Exactly solvable pieces for the SU(3) Heisenberg model on the trellis lattice with centred triangles, J = (1, 1, 1, 1, 1)

SU(3) spins, each with three colours, sit on the infinite trellis lattice with centred triangles. Its 2D cell has four sites (A1, A2, B1, B2), and A1(1,0) is A1 shifted by (1,0) cells. Each cell's eleven bonds form five symmetry classes:
class 1, J₁ = 1: A1–A1(1,0), A2–A2(1,0) (making chains)
class 2, J₂ = 1: A1–A2, A1–A2(1,0) (making chains)
class 3, J₃ = 1: A1–A2(0,1) (making dimers)
class 4, J₄ = 1: A1–B1, A2–B2 (spokes, making dimers)
class 5, J₅ = 1: A1–B2, A1–B2(1,0), A2–B1, A2–B1(−1,0) (spokes, making chains)
H = Σ J Pᵢⱼ counts each bond once, and Pᵢⱼ swaps two sites' colours. Bound the ground-state energy per site, e.

Decimal bounds are rounded outwards (lower ones down, upper ones up). Gaps and percentages come from the printed numbers.

Let pₖ be the mean of ⟨P⟩ over class k. The classes have 1/2, 1/2, 1/4, 1/2 and 1 bonds per site, so e = (1/2)p₁ + (1/2)p₂ + (1/4)p₃ + (1/2)p₄ + p₅. An operator inequality on a small piece, averaged over its symmetry copies, constrains p₁, p₂, p₃, p₄ and p₅ in any state. Minimizing e under such constraints gives a lower bound. A piece's sites are numbered as listed. The sum C of all swaps within a set equals Σ (column − row) over the boxes of its Young diagram, which has at most three rows, and subsets' diagrams combine by the Littlewood–Richardson rule. Diagrams are given by row lengths, in the order of the C terms.

Single bonds allow −1 ≤ p₁, p₂, p₃, p₄, p₅ ≤ 1, so e ≥ −11/4, with the optimum p = (−1, −1, −1, −1, −1).

Stars.
(a) On the five-arm star {A1, B1, B2, A1(1,0), A1(−1,0), B2(1,0)}, P₁₂+P₁₃+P₁₄+P₁₅+P₁₆ = C(1…6) − C(2…6) has minimum −2, at [3,2,1] [3,2] (C = 0, 2) and [4,1,1] [4,1] (C = 3, 5), and next −1, for example at [2³] [2,2,1] (C = −3, −2). Its bonds 1–4, 1–5 (class 1), 1–2 (class 4) and 1–3, 1–6 (class 5) give 2p₁ + p₄ + 2p₅ ≥ −2, which the last optimum's −5 violates.
(b) On the six-arm star {A1, A2, B1, B2, A2(1,0), A2(0,1), B2(1,0)}, P₁₂+P₁₃+P₁₄+P₁₅+P₁₆+P₁₇ = C(1…7) − C(2…7) has minimum −2, at [3,3,1] [3,3] (C = 1, 3), [4,2,1] [4,2] (C = 3, 5) and [5,1,1] [5,1] (C = 7, 9), and next −1. Its bonds 1–2, 1–5 (class 2), 1–6 (class 3), 1–3 (class 4) and 1–4, 1–7 (class 5) give 2p₂ + p₃ + p₄ + 2p₅ ≥ −2, which the last optimum's −6 violates.
By (a) and (b), e = (1/4)(2p₁ + p₄ + 2p₅) + (1/4)(2p₂ + p₃ + p₄ + 2p₅) ≥ −1/2 − 1/2 = −1, now at p = (0, 0, 0, 0, −1).

Simplices gain nothing, as p = (0, 0, 0, 0, −1) still satisfies all 4 inequalities kept for these pieces, which aren't listed here.

Complete multipartite pieces gain nothing, as p = (0, 0, 0, 0, −1) still satisfies all 8 inequalities kept for these pieces, which aren't listed here.

Pieces with weighted inner bonds.
(c) On the 5-site piece {A1, B2(1,0), A2, B2, A1(−1,0)}, 3(P₁₂+P₁₃+P₁₄+P₁₅) + 2(P₃₄+P₃₅+P₄₅) = 3C(1…5) − 3C(2…5) + 2C(3…5) has minimum −6, at [2,2,1] [2,1,1] [1³] (C = −2, −2, −3), [2,2,1] [2,2] [2,1] (C = −2, 0, 0) and [3,1,1] [3,1] [2,1] (C = 0, 2, 0), and next 0. Its bonds 1–5 (class 1), 1–3, 3–5 (class 2), 3–4 (class 4) and 1–2, 1–4, 4–5 (class 5), counted with their weights, give 3p₁ + 5p₂ + 2p₄ + 8p₅ ≥ −6, which the last optimum's −8 violates.
(d) On the 7-site piece {A1, B2, A2(0,1), B2(1,0), B1, A2, A2(1,0)}, P₁₂+P₁₃+P₁₄+P₁₅+P₁₆+P₁₇+P₅₆+P₅₇ = C(1…7) − C(2…7) + C(5…7) − C(6,7) has minimum −3, at [3,2,2] [3,2,1] [1³] [1,1] (C = −1, 0, −3, −1), [3,3,1] [3,3] [2,1] [2] (C = 1, 3, 0, 1), [4,2,1] [4,2] [2,1] [2] (C = 3, 5, 0, 1) and others, and next −2. Its bonds 1–6, 1–7 (class 2), 1–3 (class 3), 1–5 (class 4) and 1–2, 1–4, 5–6, 5–7 (class 5) give 2p₂ + p₃ + p₄ + 4p₅ ≥ −3, which the last optimum's −4 violates.
The new optimum also rests on pieces of an earlier kind.
(e) The six-arm star {A1, B1, B2, A1(1,0), A1(−1,0), A2(0,1), B2(1,0)} has the levels of (b). Its bonds 1–4, 1–5 (class 1), 1–6 (class 3), 1–2 (class 4) and 1–3, 1–7 (class 5) give 2p₁ + p₃ + p₄ + 2p₅ ≥ −2, which the last optimum's −2 just meets.
(f) On the eight-arm star {A1, A2, B1, B2, A1(1,0), A1(−1,0), A2(1,0), A2(0,1), B2(1,0)}, P₁₂+P₁₃+P₁₄+P₁₅+P₁₆+P₁₇+P₁₈+P₁₉ = C(1…9) − C(2…9) has minimum −2, at [4,4,1] [4,4] (C = 6, 8), [5,3,1] [5,3] (C = 8, 10), [6,2,1] [6,2] (C = 12, 14) and others, and next −1. Its bonds 1–5, 1–6 (class 1), 1–2, 1–7 (class 2), 1–8 (class 3), 1–3 (class 4) and 1–4, 1–9 (class 5) give 2p₁ + 2p₂ + p₃ + p₄ + 2p₅ ≥ −2, which the last optimum's −2 just meets.
(g) On the square {A1, A2, B1, B2} (opposite corners first), P₁₃+P₁₄+P₂₃+P₂₄ = C(1…4) − C(3,4) − C(1,2) has minimum −2, at [2,1,1] [2] [1,1] (C = −2, 1, −1) and [2,2] [2] [2] (C = 0, 1, 1), up to swapping like groups of sites, and next 0, for example at [2,1,1] [1,1] [1,1] (C = −2, −1, −1). Its bonds 1–3, 2–4 (class 4) and 1–4, 2–3 (class 5) give 2p₄ + 2p₅ ≥ −2, which the last optimum's −2 just meets.
By (e), (f), (g), (c) and (d), e = (5/72)(2p₁ + p₃ + p₄ + 2p₅) + (5/36)(2p₁ + 2p₂ + p₃ + p₄ + 2p₅) + (7/72)(2p₄ + 2p₅) + (1/36)(3p₁ + 5p₂ + 2p₄ + 8p₅) + (1/24)(2p₂ + p₃ + p₄ + 4p₅) ≥ −5/36 − 5/18 − 7/36 − 1/6 − 1/8 = −65/72, now at p = (−1/9, 0, −1/6, −7/18, −11/18).

Trial states give upper bounds.
A group of n sites, antisymmetrized in n colours, has P = −1 inside. Between groups of n and m sites with s colours in common, ⟨P⟩ = s/(nm).
Colour {A1, B1} with 1,2, {A2, B1(−1,0)} with 1,3, {B2, A1(−1,0)} with 2,3 and {A2(0,1), B2(0,1)} with 2,3, and repeat by (2,0) and (1,−1). Then p₁ = 1/4, p₂ = (3 × 1/4 + 1/2)/4 = 5/16, p₃ = 1/4, p₄ = (2 × (−1) + 2 × 1/4)/4 = −3/8 and p₅ = (2 × (−1) + 5 × 1/4 + 1/2)/8 = −1/32, so e ≤ 1/8 = 0.125.
Colour {A1, A2(1,0), B2(1,0)} with 1,2,3, {A2, B1, B2} with 1,2,3, {A1(0,1), B1(0,1), B2(1,1)} with 1,2,3 and {A1(0,2), A2(0,2), B1(0,2)} with 1,2,3, and repeat by (3,0) and (1,−1). Then p₁ = 1/3, p₂ = (2 × (−1) + 4 × 1/3)/6 = −1/9, p₃ = 1/3, p₄ = (4 × (−1) + 2 × 1/3)/6 = −5/9 and p₅ = (4 × (−1) + 8 × 1/3)/12 = −1/9, so e ≤ −7/36 < −0.1944.
Random colours have e = 11/12, and the second state gains 10/9 on that.

Each row keeps the pieces above it, except in the last column. Gaps run from the exact fractions above to the −7/36 of the second state, relative to that gain.
pieces added | inequalities kept for these pieces (the strongest for each left side) | e ≥ | gap | e ≥ from these and single bonds
single bonds | 10 | −2.7500 | 230% | −2.7500
stars | 70 | −1.0000 | 73% | −1.0000
simplices | 4 | −1.0000 | 73% | −1.7500
complete multipartite pieces | 8 | −1.0000 | 73% | −1.3750
pieces with weighted inner bonds | 235 | −0.9028 | 64% | −1.2066
The last column also rests on:
  p₁ + 2p₂ + p₄ + 2p₅ ≥ −2, from equal weights on the tetrahedron {A1, A2, B2, A1(−1,0)}
  2p₂ + 2p₅ ≥ −2, from equal weights on the square {A1, B1, A2, A2(1,0)} (opposite corners first)
  2p₁ + 2p₃ ≥ −2, from equal weights on the square {A1, A2(1,1), A1(1,0), A2(0,1)} (opposite corners first)
  2p₁ + 3p₂ + 2p₄ + 2p₅ ≥ −3, from equal weights on the complete multipartite graph of 1 + 1 + 4 sites {A1, A2, B1, B2, A1(−1,0), A2(1,0)}
  p₁ − 4p₂ ≥ −3, from weights 1 (2–3) and −2 (1–2, 1–3) on the triangle {A1, A2, A2(1,0)}
  −p₂ + 2p₄ + 2p₅ ≥ −3, from weights 2 (1–2, 1–3) and −1 (2–3) on the triangle {B1, A1, A2}
  −p₁ − 2p₂ + 3p₄ + 6p₅ ≥ −6, from weights 3 (1–2, 1–3, 1–4) and −1 (2–3, 2–4, 3–4) on the tetrahedron {B1, A1, A2, A2(1,0)}
  6p₁ + 5p₂ + 2p₄ + 5p₅ ≥ −6, from weights 3 (1–2, 1–3, 1–4, 1–5) and 2 (3–4, 3–5, 4–5) on the 5-site piece {A1, A1(1,0), A2, B2, A1(−1,0)}
  3p₁ + 5p₂ + 3p₃ + 2p₄ + 5p₅ ≥ −6, from weights 3 (1–2, 1–3, 1–4, 1–5) and 2 (3–4, 3–5, 4–5) on the 5-site piece {A1, A2(0,1), A2, B2, A1(−1,0)}
  for simplices, e = (1/4)p₁ + (1/4)p₃ + (1/4)p₄ + (1/2)p₅ + (1/4)(p₁ + 2p₂ + p₄ + 2p₅) ≥ −1/4 − 1/4 − 1/4 − 1/2 − 1/2 = −7/4
  for complete multipartite pieces, e = (3/8)p₅ + (1/8)(2p₄ + 2p₅) + (1/16)(2p₂ + 2p₅) + (1/8)(2p₁ + 2p₃) + (1/8)(2p₁ + 3p₂ + 2p₄ + 2p₅) ≥ −3/8 − 1/4 − 1/8 − 1/4 − 3/8 = −11/8
  for pieces with weighted inner bonds, e = (1/276)(p₁ − 4p₂) + (3/46)(−p₂ + 2p₄ + 2p₅) + (5/138)(−p₁ − 2p₂ + 3p₄ + 6p₅) + (13/276)(6p₁ + 5p₂ + 2p₄ + 5p₅) + (1/12)(3p₁ + 5p₂ + 3p₃ + 2p₄ + 5p₅) ≥ −1/92 − 9/46 − 5/23 − 13/46 − 1/2 = −111/92
Of the inequalities kept in all rows together, 301 aren't printed above, as no bound in the table needs them.

So −0.9028 ≤ e ≤ −0.1944. The second state leaves slack 20/9 in (e), 2 in (f), 2/3 in (g), 40/9 in (c) and 19/9 in (d). Multiplied by 5/72, 5/36, 7/72, 1/36 and 1/24, that is 21.8%, 39.2%, 9.2%, 17.4% and 12.4% of the gap of 17/24.

Varying J₄ alone also uses:
  2p₁ + p₃ + 2p₅ ≥ −2, from equal weights on the five-arm star {A1, B2, A1(1,0), A1(−1,0), A2(0,1), B2(1,0)}
  2p₁ + 2p₂ + 2p₅ ≥ −2, from equal weights on the six-arm star {A1, A2, B2, A1(1,0), A1(−1,0), A2(1,0), B2(1,0)}
  2p₁ + 2p₂ + p₃ + 2p₅ ≥ −2, from equal weights on the seven-arm star {A1, A2, B2, A1(1,0), A1(−1,0), A2(1,0), A2(0,1), B2(1,0)}
  −p₁ + 4p₅ ≥ −3, from weights 2 (1–2, 1–3) and −1 (2–3) on the triangle {B1, A2, A2(1,0)}
The bound is then a broken line:
J₄ | optimal p | e ≥
0 to 1/10 | (−1/5, 0, 0, 1/2, −4/5) | −9/10 + (1/4)J₄
1/10 to 7/22 | (−1/8, 0, −3/16, 5/16, −25/32) | −57/64 + (5/32)J₄
7/22 to 15/22 | (−2/11, 0, −3/11, 0, −15/22) | −37/44
15/22 to 3/2 | (−1/9, 0, −1/6, −7/18, −11/18) | −17/24 − (7/36)J₄
3/2 to 2 | (−1/2, 0, 0, −1, 0) | −1/4 − (1/2)J₄